A gap from dropping squares of the density: one C–N π bond and one N–H σ bond of the methaniminium ion with its H3–C–N–H5 dihedral at 70°

The methaniminium ion (CH₄N⁺, SMILES C=[NH2+]), turned about its C–N bond so that the dihedral H3–C–N–H5 is 70° (from 0°). Bond lengths in Å: C–N 1.26; N–H6 1.02. We keep 4 electrons in 4 localized RHF/6-31G* orbitals, and freeze the other 12. Filled in the mean field: 1 = σ(N–H6), 2 = π(C–N). Empty: 3 = π*(C–N), 4 = σ*(N–H6).
H = Σ h_pq E_pq + ½ Σ (pq|rs) (E_pq E_rs − δ_qr E_ps), where E_pq = a†_p↑ a_q↑ + a†_p↓ a_q↓. It is defined by these rounded integrals, in millihartree, with h_pq = h_qp and (pq|rs) = (qp|rs) = (rs|pq). Any others are small, and are set to zero.
h11 = −2876, h22 = −2342, h33 = −1631, h44 = −1785, h12 = 42, h13 = 153, h14 = −279, h23 = 236, h24 = 36, h34 = −22
(11|11) = 747, (11|22) = 536, (11|33) = 371, (11|44) = 664, (22|22) = 594, (22|33) = 422, (22|44) = 475, (33|33) = 561, (33|44) = 327, (44|44) = 672
(12|12) = 47, (13|13) = 32, (14|14) = 159, (23|23) = 59, (24|24) = 24, (34|34) = 10
(11|12) = −31, (11|13) = −81, (11|14) = 60, (11|23) = −81, (11|24) = −3, (11|34) = −23, (22|12) = −3, (22|13) = −34, (22|14) = 121, (22|23) = −82, (22|24) = −23, (22|34) = −20, (33|12) = 20, (33|13) = 26, (33|14) = 67, (33|23) = 44, (33|24) = −6, (33|34) = −8, (44|12) = −36, (44|13) = −67, (44|14) = −10, (44|23) = −71, (44|24) = 3, (44|34) = −11
(12|13) = −8, (12|14) = 7, (12|23) = 5, (12|24) = 22, (12|34) = −10, (13|14) = −11, (13|23) = 30, (13|24) = −9, (13|34) = 11, (14|23) = −32, (14|24) = −25, (14|34) = −24, (23|24) = 5, (23|34) = 9, (24|34) = −5

The aim is a proved window on the lowest singlet level, with a gap that comes from an operator below H whose levels can be written down. The exact low levels and their states were computed first, by diagonalization. No proof relies on them, but they were used to pose the problem, and help to choose where to start, which bounds to try or keep and when to stop. A ket such as |2ud0⟩ is the normalized, spin-adapted configuration with those occupations n1, n2, …, where u and d are single electrons that raise and lower the running spin by ½ (Condon–Shortley phases, creators in orbital order). Numbers are shown rounded, so 0.00 need not be exactly zero, and bounds are rounded outwards. Any number whose inputs aren't all shown comes from unrounded values, and a list of the lowest or largest may stop within a tie.

Setting up
E₁ ≤ E₂ ≤ … are the levels of H on the 20 singlet configurations of 4 electrons.
Measure energies from ⟨2200|H|2200⟩ = 2h11 + 2h22 + (11|11) + (22|22) + 4(11|22) − 2(12|12) = −2·2876 − 2·2342 + 747 + 594 + 4·536 − 2·47 = −7045. The mean field of |2200⟩, F_pq = h_pq + Σ_r n_r [(pq|rr) − ½(pr|rq)], has F11 = −1104, F22 = −723, F33 = −136, F44 = 310, F12 = 8 and F34 = −102, with the rest at most 1 in size.
The lowest diagonal energies:
  |2200⟩ at 0
  ⟨2ud0|H|2ud0⟩ = F33 − F22 − (22|33) + 2(23|23) = −136 + 723 − 422 + 2·59 = 283 (π → π*)
  ⟨2u0d|H|2u0d⟩ = F44 − F22 − (22|44) + 2(24|24) = 310 + 723 − 475 + 2·24 = 606 (π → σ*)
  ⟨u2d0|H|u2d0⟩ = F33 − F11 − (11|33) + 2(13|13) = −136 + 1104 − 371 + 2·32 = 661 (σ → π*)

A trial state for E₁
Let ψ be the normalized lowest state in a trial space of selected configurations, with the mean μ (an upper bound), the residual r = (H − μ)ψ and the variance σ² = |r|². Select |2200⟩. Then μ = 0.0 and σ² = 37000. Adding a configuration f, with residual r and Δ = H_ff − μ, should lower μ by the second-order gain √(Δ²/4 + r²) − Δ/2 ≈ r²/Δ. Each addition cancels its share of σ², but brings new residuals.
Candidates to add:
  |2020⟩ (π² → π*²): r = 59, Δ = 759, gain 4.6, share 9%
  |ud20⟩: r = −42, Δ = 1204, gain 1.5, share 5%
  |uudd⟩: r = −40, Δ = 1286, gain 1.2, share 4%
  |udud⟩: r = 41, Δ = 1126, gain 1.5, share 5%
  |ud02⟩: r = 35.4, Δ = 1607, gain 0.78, share 3%
  |0202⟩ (σ² → σ*²): r = 159, Δ = 1909, gain 13, share 68%
Add all but |uudd⟩ and |ud02⟩, the best four of these for μ. Then μ = −20.3 and σ² = 4730. If the first level is E and the second is at least β > μ, then ⟨(H − E)(H − β)⟩ ≥ 0 gives Temple's bound E ≥ μ − σ²/(β − μ), whose last term is the loss.

Dropping every square
For any occupations ν, put ρ_pp = n_p − ν_p and, for p < q, ρ_pq = E_pq + E_qp. With a and b running over these pairs, H = c + Σ u_a ρ_a + W, where W = ½ Σ (a|b) ρ_a ρ_b and u_pq = h_pq + Σ_r [ν_r (pq|rr) − ½(pr|rq)]. Any part of W with a positive definite matrix is a sum of squares and can be dropped, as in Onsager's argument.
Take ν from |2200⟩, so that u_pq = F_pq + ½ Σ_r (ν_r − 1)(pr|rq):
  u11 = −1104 + ½(747 + 47 − 32 − 159) = −802.5
  u22 = −723 + ½(47 + 594 − 59 − 24) = −444
  u33 = −136 + ½(32 + 59 − 561 − 10) = −376
  u44 = 310 + ½(159 + 24 − 10 − 672) = 60.5
  u13 = −1 + ½(−81 + 5 − 26 + 24) = −40
  u14 = 1 + ½(60 + 22 − 11 + 10) = 41.5
  u23 = 0 + ½(−8 − 82 − 44 + 5) = −64.5
  u12 = −11.5, u24 = −14, u34 = −95.5
There W has the mean ½ Σ (pq|pq)⟨ρ_pq²⟩ = 32 + 159 + 59 + 24 = 274, so c = −274. The matrix (a|b) is positive definite, by an exact check, so W ≥ 0. That leaves the one-electron operator 2219 + Σ u_pq E_pq. Rotating the orbitals to diagonalize u turns its diagonal into −808.2, −488.0, −349.0 and 83.2. The lowest fillings in this sector:
  2200, one singlet: 2219 − 2·808.2 − 2·488.0 = −373.4
  2110, one singlet: −373.4 + 488.0 − 349.0 = −234.4
  2020, one singlet: −373.4 + 2·488.0 − 2·349.0 = −95.4
So E₁ ≥ −374 and E₂ ≥ −235. With β = −235, which isn't above μ, there's no bound yet.

Keeping squares within bonds
To keep more, split the orbitals into pieces, and keep back from W some squares within single pieces. Borrow ½ε ρ_pq² for each pair across pieces, with ε the least whole number that makes the rest positive definite given Σ ρ_pp = 0. For such a pair u ρ_pq − ½ε ρ_pq² ≥ −(|u| + ε) m, where m can be n_p + n_q, 2 or 4 − n_p − n_q, and we take these for ν_p + ν_q below, at and above 2. What remains is a sum of independent pieces, whose levels add.
The pieces are (1,4) and (2,3). With nothing kept, ε = 0 and level 2 is β = −426, with the second singlet of (2,3). Each round scans a grid of multiples for each square, and a grid of changes to all of them at once. Each row is the best of one scan.
Changing these multiples of squares, with any others as they were (a negative one is borrowed):
  25(ρ14 − 0.2(ρ44 − ρ11))²: ε = 3, β = −393
  15(0.8ρ23 + ρ33 − ρ22)²: ε = 2, β = −297
  −100(ρ11 + ρ44)²: ε = 0, β = −426
  15(ρ14 − 0.2(ρ44 − ρ11))², 15(0.8ρ23 + ρ33 − ρ22)² and −50(ρ11 + ρ44)²: ε = 2, β = −266
Keep 15(ρ14 − 0.2(ρ44 − ρ11))², 15(0.8ρ23 + ρ33 − ρ22)² and −50(ρ11 + ρ44)². Level 2 then has the second singlet of (2,3).
Changing these multiples of squares:
  25(ρ14 − 0.2(ρ44 − ρ11))²: ε = 4, β = −257
  20(0.8ρ23 + ρ33 − ρ22)²: ε = 9, β = −294
  −100(ρ11 + ρ44)²: ε = 2, β = −266
  20(ρ14 − 0.2(ρ44 − ρ11))², 20(0.8ρ23 + ρ33 − ρ22)² and −100(ρ11 + ρ44)²: ε = 10, β = −289
Keep 25(ρ14 − 0.2(ρ44 − ρ11))². Level 2 then has the second singlet of (2,3). Another round finds nothing worth keeping.
Keeping 25(ρ14 − 0.2(ρ44 − ρ11))² + 15(0.8ρ23 + ρ33 − ρ22)² − 50(ρ11 + ρ44)², an exact check allows ε = 4. The pairs across pieces take c to −398 and the u_pp to −787, −428.5, −475.5 and −39. Each piece's levels, for 0, 1, 2, … electrons:
  (1,4): 1378; 762, 1520; singlets 46, 854, 1564 and triplet 752; −64, 694; −274
  (2,3): 917; 450, 530; singlets −27, 95, 168 and triplet 13; −454, −374; −891
The lowest sums that can be a singlet:
  nothing excited: −398 + 46 − 26.7 = −378.7
  the second singlet of (2,3): −398 + 45.9 + 94.7 = −257.4
  the third singlet of (2,3): −398 + 45.9 + 167.8 = −184.3
So E₁ ≥ −379 and E₂ ≥ −258. With β = −258, which isn't above μ, there's no bound yet.

Keeping the Coulomb terms
For a diagonal bound, keep back C = ½κ Σ (pp|qq) ρ_pp ρ_qq − ½η Σ ρ_pp² from W, and borrow ½ε ρ_pq² for each p < q, with ε large enough that the rest is positive definite given Σ ρ_pp = 0. Since ρ_pq is at most m = 2 − |n_p + n_q − 2| in size, H is at least the diagonal B = c + Σ u_pp ρ_pp + C − Σ |u_pq| m − ½ε Σ m². Scan 21 pairs of κ and η. With β for level 2 of B, these rows have the best pair and some others:
  κ = 0 and η = 0: ε = 0, β = −579
  κ = 0.5 and η = 0: ε = 61, β = −867
  κ = 0.8 and η = 0: ε = 344.5, β = −3837
  κ = 1 and η = 5: ε = 3824, β = −45557
  κ = 1 and η = 10: ε = 1879, β = −22227
  κ = 1 and η = 20: ε = 907, β = −10583
  κ = 1 and η = 40: ε = 421, β = −4791
With κ = 0 and η = 0, an exact check allows ε = 0, and B is lowest in this sector for these occupations:
  2200, one singlet: −274 + 0 + 0 − 320 + 0 = −594
  2110, one singlet: −274 + 68 + 0 − 373 + 0 = −579
  2020, one singlet: −274 + 136 + 0 − 426 + 0 = −564
So E₁ ≥ −594 and E₂ ≥ −579. With β = −579, which isn't above μ, there's no bound yet.

Giving the squares back to the lowest configurations
On |2200⟩, |2ud0⟩, |2020⟩, |u2d0⟩, |ud20⟩, |2u0d⟩ and |20ud⟩, B is −594, −579, −564, −168.5, −153.5, −90.5 and −75.5, whereas H_ff is 0, 283, 759, 661, 1204, 606 and 840. On the rest, B ≥ 122. Of six such sets of lowest configurations that were tried, this one best combines a wide gap with a small matrix.
Let i and j run over a model space, and on the span of the other configurations let H be at least a diagonal matrix with entries b_f > e. Completing the square in their amplitudes folds them into the effective Hamiltonian M_ij = H_ij − Σ_f H_if H_fj/(b_f − e) (Löwdin's partitioning). As H − e has no more negative eigenvalues than M − e, and M falls as e rises, level k is at least the lesser of e and M's k-th eigenvalue.
Fold into |2200⟩, |2ud0⟩, |2020⟩, |u2d0⟩, |ud20⟩, |2u0d⟩ and |20ud⟩, with b_f = B_f and e = 90. This e is a round value near the best one, which was found numerically. The largest terms:
  |u20d⟩: couplings 1.4, −54, 0, −101, −9, −22, −5; H_ff = 1068, b_f − e = 126
  |uudd⟩: couplings −40, −51, −55, 6.1, 20, 6.1, −67; H_ff = 1286, b_f − e = 33
  |udud⟩: couplings 41, 45, 12, 0.71, −99, 45, −11; H_ff = 1126, b_f − e = 33
  |ud02⟩: couplings 35, 24, 0, 5, 10, 152, 12; H_ff = 1607, b_f − e = 629.5
  |u02d⟩: couplings 0, −55, −136, −5, 19, −30, −79; H_ff = 1860, b_f − e = 262
  |u0d2⟩: couplings 0, 25, 34, 24, 5, 14, 184; H_ff = 1856, b_f − e = 750.5
  |0220⟩: couplings 32, 11, 47, 150, 69, 0, 0; H_ff = 1824, b_f − e = 167
Then:
  M11 = 0 − 41²/33 − 40²/33 − 159²/936 − … = −136
  M22 = 283 − 51²/33 − 45²/33 − 159²/1057 − … = 79
  M33 = 759 − 55²/33 − 136²/262 − 159²/1178 − … = 555
  M44 = 661 − 150²/167 − 101²/126 − 34²/936 − … = 441
  M25 = −54 + 45·99/33 + 51·20/33 − 11·69/167 + … = 104
M's lower triangle:
  |2200⟩: −136
  |2ud0⟩: −121, 79
  |2020⟩: −33, 43, 554.5
  |u2d0⟩: −16, −19, −43, 441
  |ud20⟩: 91, 104, 94, −205, 862
  |2u0d⟩: −57, −147, −11, −32, 117, 494.4
  |20ud⟩: −53, −90, −249.7, −22.4, 1, 27, 597
Its lowest eigenvalues are −241, 94, 315, 369 and 513. So E₂ ≥ 90. With β = 90, E₁ ≥ −20.3 − 4730/110 = −64.

Improving the trial state for E₁
Candidates to add:
  |2ud0⟩: r = −0.076·178 − 0.034·54 − 0.031·45 = −16.76, Δ = 303, gain 0.92, share 6%
  |20ud⟩: r = 0.993·7.1 + 0.076·92 − 0.034·11 + 0.031·11 = 14, Δ = 860, gain 0.23, share 4%
  |2002⟩ (π² → σ*²): r = 0.9927·24 − 0.0816·47 − 0.076·10 + 0.031·11 = 19.57, Δ = 1500, gain 0.255, share 8%
  |uudd⟩ (σ π → π* σ*): r = −0.993·40 + 0.082·55 + 0.031·140 + 0.076·55 + … = −25.8, Δ = 1306, gain 0.51, share 14%
  |ud02⟩ (σ π → σ*²): r = 0.993·35.4 + 0.031·103 + 0.082·11 + 0.034·10 = 39.6, Δ = 1627, gain 0.96, share 33%
  |0220⟩ (σ² → π*²): r = 0.993·32 − 0.076·47 + 0.034·69 − 0.082·10 + … = 30, Δ = 1844, gain 0.49, share 19%
  |0022⟩: r = −0.076·159 − 0.082·59 − 0.031·41 − 0.034·35 = −19.4, Δ = 2754, gain 0.14, share 8%
Add all but |2ud0⟩ and |20ud⟩, the best five of these for the window. Then μ = −22.7 and σ² = 951. So E₁ ≥ −22.7 − 951/113 = −31.2. Choosing by gain gives μ = −23.8, σ² = 1308, E₁ ≥ −35.3.

Result
The states that were shown but not kept give E₁ ≤ −23.8. So E₁ lies in [−31.2, −23.8], a window of 7.4. Diagonalization gives E₁ = −24.81 and E₂ = 185 (computed).
Temple's loss with each β, for the states with σ² = 4730 and 951:
  no squares kept, β = −235: no bound
  squares within bonds, β = −258: no bound
  Coulomb terms, β = −579: no bound
  folding, β = 90: 43 and 8.4
  the exact E₂, β = 185: 23 and 4.6

A second case: one C–N π bond and one N–H σ bond of the methaniminium ion with its H3–C–N–H5 dihedral at 0°

The methaniminium ion (CH₄N⁺, SMILES C=[NH2+]), with its H3–C–N–H5 dihedral at 0°. Bond lengths in Å: C–N 1.26; N–H6 1.02. We keep 4 electrons in 4 localized RHF/6-31G* orbitals, and freeze the other 12. Filled in the mean field: 1 = σ(N–H6), 2 = π(C–N). Empty: 3 = π*(C–N), 4 = σ*(N–H6).
Now H has these integrals:
h11 = −2867, h22 = −2300, h33 = −1692, h44 = −1759, h14 = −271, h23 = 333
(11|11) = 783, (11|22) = 498, (11|33) = 397, (11|44) = 681, (22|22) = 552, (22|33) = 485, (22|44) = 441, (33|33) = 543, (33|44) = 356, (44|44) = 671
(12|12) = 33, (13|13) = 19, (14|14) = 167, (23|23) = 132, (24|24) = 16, (34|34) = 10
(11|14) = 63, (11|23) = −138, (22|14) = 113, (22|23) = −82, (33|14) = 83, (33|23) = 31, (44|14) = −5, (44|23) = −115
(12|13) = −24, (12|24) = 19, (12|34) = −16, (13|24) = −15, (13|34) = 13, (14|23) = −50, (24|34) = −12

The aim is a proved window on the lowest singlet level of one symmetry, with a gap that comes from an operator below H whose levels can be written down. Again the exact levels and states were used to pose the problem, and help to choose the symmetry, where to start, which bounds to try or keep and when to stop.

Setting up
Every term of H conserves the parity of n2 + n3. E₁ ≤ E₂ ≤ … are the levels of H on the 12 singlet configurations of 4 electrons with n2 + n3 even.
Measure energies from ⟨2200|H|2200⟩ = 2h11 + 2h22 + (11|11) + (22|22) + 4(11|22) − 2(12|12) = −2·2867 − 2·2300 + 783 + 552 + 4·498 − 2·33 = −7073. The mean field of |2200⟩ has F11 = −1121, F22 = −785, F33 = −79 and F44 = 302, with the rest at most 1 in size.
The lowest diagonal energies:
  |2200⟩ at 0
  ⟨2ud0|H|2ud0⟩ = F33 − F22 − (22|33) + 2(23|23) = −79 + 785 − 485 + 2·132 = 485 (π → π*)
  ⟨2020|H|2020⟩ = 2F33 − 2F22 + (22|22) + (33|33) − 4(22|33) + 2(23|23) = −2·79 + 2·785 + 552 + 543 − 4·485 + 2·132 = 831 (π² → π*²)
  ⟨u20d|H|u20d⟩ = F44 − F11 − (11|44) + 2(14|14) = 302 + 1121 − 681 + 2·167 = 1076 (σ → σ*)
  |udud⟩ at 1189, |uudd⟩ at 1437

A trial state for E₁
Select |2200⟩. Then μ = 0.0 and σ² = 53800.
Candidates to add:
  |2020⟩: r = 132, Δ = 831, gain 20, share 32%
  |uudd⟩: r = −61, Δ = 1437, gain 2.6, share 7%
  |udud⟩: r = 65, Δ = 1189, gain 3.5, share 8%
  |0202⟩ (σ² → σ*²): r = 167, Δ = 1910, gain 14, share 52%
Add |2020⟩ and |0202⟩, the best two of these for μ. Then μ = −34.47 and σ² = 7570.

Dropping every square
Take ν from |2200⟩, so that u_pq = F_pq + ½ Σ_r (ν_r − 1)(pr|rq):
  u11 = −1121 + ½(783 + 33 − 19 − 167) = −806
  u22 = −785 + ½(33 + 552 − 132 − 16) = −566.5
  u33 = −79 + ½(19 + 132 − 543 − 10) = −280
  u44 = 302 + ½(167 + 16 − 10 − 671) = 53
  u14 = −1 + ½(63 + 19 − 13 + 5) = 36
  u23 = −1 + ½(−24 − 82 − 31 + 12) = −63.5
There W has the mean ½ Σ (pq|pq)⟨ρ_pq²⟩ = 19 + 167 + 132 + 16 = 334, so c = −334. The matrix (a|b) is positive definite, by an exact check, so W ≥ 0. That leaves the one-electron operator 2411 + Σ u_pq E_pq. Rotating the orbitals within each symmetry to diagonalize u turns its diagonal into −807.5, −579.9, −266.6 and 54.5. The lowest fillings in this sector:
  2200, one singlet: 2411 − 2·807.5 − 2·579.94 = −363.9
  2110, one singlet: −363.9 + 579.94 − 266.56 = −50.5
  2020, one singlet: −363.9 + 2·579.94 − 2·266.56 = 262.9
So E₁ ≥ −364 and E₂ ≥ −51. With β = −51, which isn't above μ, there's no bound yet.

Keeping squares within bonds
The pieces are (1,4) and (2,3). With nothing kept, ε = 0 and level 2 is β = −51, with the second singlet of (2,3).
Changing these multiples of squares:
  50(ρ14 − 0.2(ρ44 − ρ11))²: ε = 0, β = 46
  30(ρ23 + 0.4(ρ33 − ρ22))²: ε = 0, β = 97
  −100(ρ11 + ρ44)²: ε = 0, β = −51
  25(ρ14 − 0.2(ρ44 − ρ11))², 25(ρ23 + 0.4(ρ33 − ρ22))² and −50(ρ11 + ρ44)²: ε = 0, β = 125
Keep 25(ρ14 − 0.2(ρ44 − ρ11))², 25(ρ23 + 0.4(ρ33 − ρ22))² and −50(ρ11 + ρ44)². Level 2 then has the second singlet of (2,3).
Changing these multiples of squares:
  35(ρ14 − 0.2(ρ44 − ρ11))²: ε = 0, β = 144
  30(ρ23 + 0.4(ρ33 − ρ22))²: ε = 0, β = 147
  −100(ρ11 + ρ44)²: ε = 0, β = 125
  30(ρ14 − 0.2(ρ44 − ρ11))², 30(ρ23 + 0.4(ρ33 − ρ22))² and −100(ρ11 + ρ44)²: ε = 0, β = 157
Keep 30(ρ14 − 0.2(ρ44 − ρ11))², 30(ρ23 + 0.4(ρ33 − ρ22))² and −100(ρ11 + ρ44)². Level 2 then has the second singlet of (2,3).
Changing these multiples of squares:
  35(ρ14 − 0.2(ρ44 − ρ11))²: ε = 0, β = 162
  25(ρ23 + 0.4(ρ33 − ρ22))²: ε = 0, β = 135
  −75(ρ11 + ρ44)²: ε = 0, β = 157
  35(ρ14 − 0.2(ρ44 − ρ11))², 35(ρ23 + 0.4(ρ33 − ρ22))² and −150(ρ11 + ρ44)²: ε = 0, β = 119
Keep 35(ρ14 − 0.2(ρ44 − ρ11))². Level 2 then has one electron in (1,4) and three electrons in (2,3). Another round finds nothing worth keeping.
Keeping 35(ρ14 − 0.2(ρ44 − ρ11))² + 30(ρ23 + 0.4(ρ33 − ρ22))² − 100(ρ11 + ρ44)², an exact check allows ε = 0. The pairs across pieces take c to −334 and the u_pp to −806, −566.5, −280 and 53. Each piece's levels, for 0, 1, 2, … electrons:
  (1,4): 1218; 742, 1613; singlets 66, 1006, 1813 and triplet 865; −11, 860; −288
  (2,3): 1152; 601, 927; singlets 46, 434, 715 and triplet 306; −246, 80; −541
The lowest sums that can be a singlet:
  nothing excited: −334 + 66.14 + 46.03 = −221.8
  one electron in (1,4) and three electrons in (2,3): −334 + 742.3 − 245.9 = 162.4
  the second singlet of (2,3): −334 + 66.14 + 434.01 = 166.15
So E₁ ≥ −222 and E₂ ≥ 162. With β = 162, E₁ ≥ −34.47 − 7573/196.5 = −73.1.
Keeping the Coulomb terms was also tried, but no try beats the β = −246.5 of a diagonal bound without them (computed), so it isn't used. Treating the lowest few configurations exactly was also tried, and gives β = 390 in the best try (computed), but the simpler bounds above are kept.

Improving the trial state for E₁
Candidates to add:
  |2ud0⟩: r = −0.15·158 − 0.985·1.4 = −25, Δ = 519, gain 1.2, share 8%
  |uudd⟩ (σ π → π* σ*): r = −0.985·60.6 + 0.15·86.6 + 0.0846·86.6 = −39.4, Δ = 1471, gain 1.05, share 20%
  |udud⟩: r = 0.985·65 − 0.15·18 − 0.085·18 = 59.8, Δ = 1223, gain 2.9, share 47%
  |0022⟩ (σ² π² → π*² σ*²): r = −0.15·167 − 0.085·132 = −36.3, Δ = 2823, gain 0.47, share 17%
Add |2ud0⟩, |udud⟩ and |0022⟩, the best three of these for the window. Then μ = −39.4 and σ² = 1350. So E₁ ≥ −39.37 − 1350/201 = −46.1. Choosing by gain gives μ = −39.4, σ² = 2300, E₁ ≥ −50.9. Choosing by share gives μ = −38.52, σ² = 1460, E₁ ≥ −45.9.

Result
The states that were shown but not kept give E₁ ≥ −45.9. So E₁ lies in [−45.9, −39.3], a window of 6.6. Diagonalization gives E₁ = −40.28 and E₂ = 404 (computed).
Temple's loss with each β, for the states with σ² = 7570 and 1350:
  no squares kept, β = −51: no bound
  squares within bonds, β = 162: 39 and 6.7
  the exact E₂, β = 404: 17 and 3.0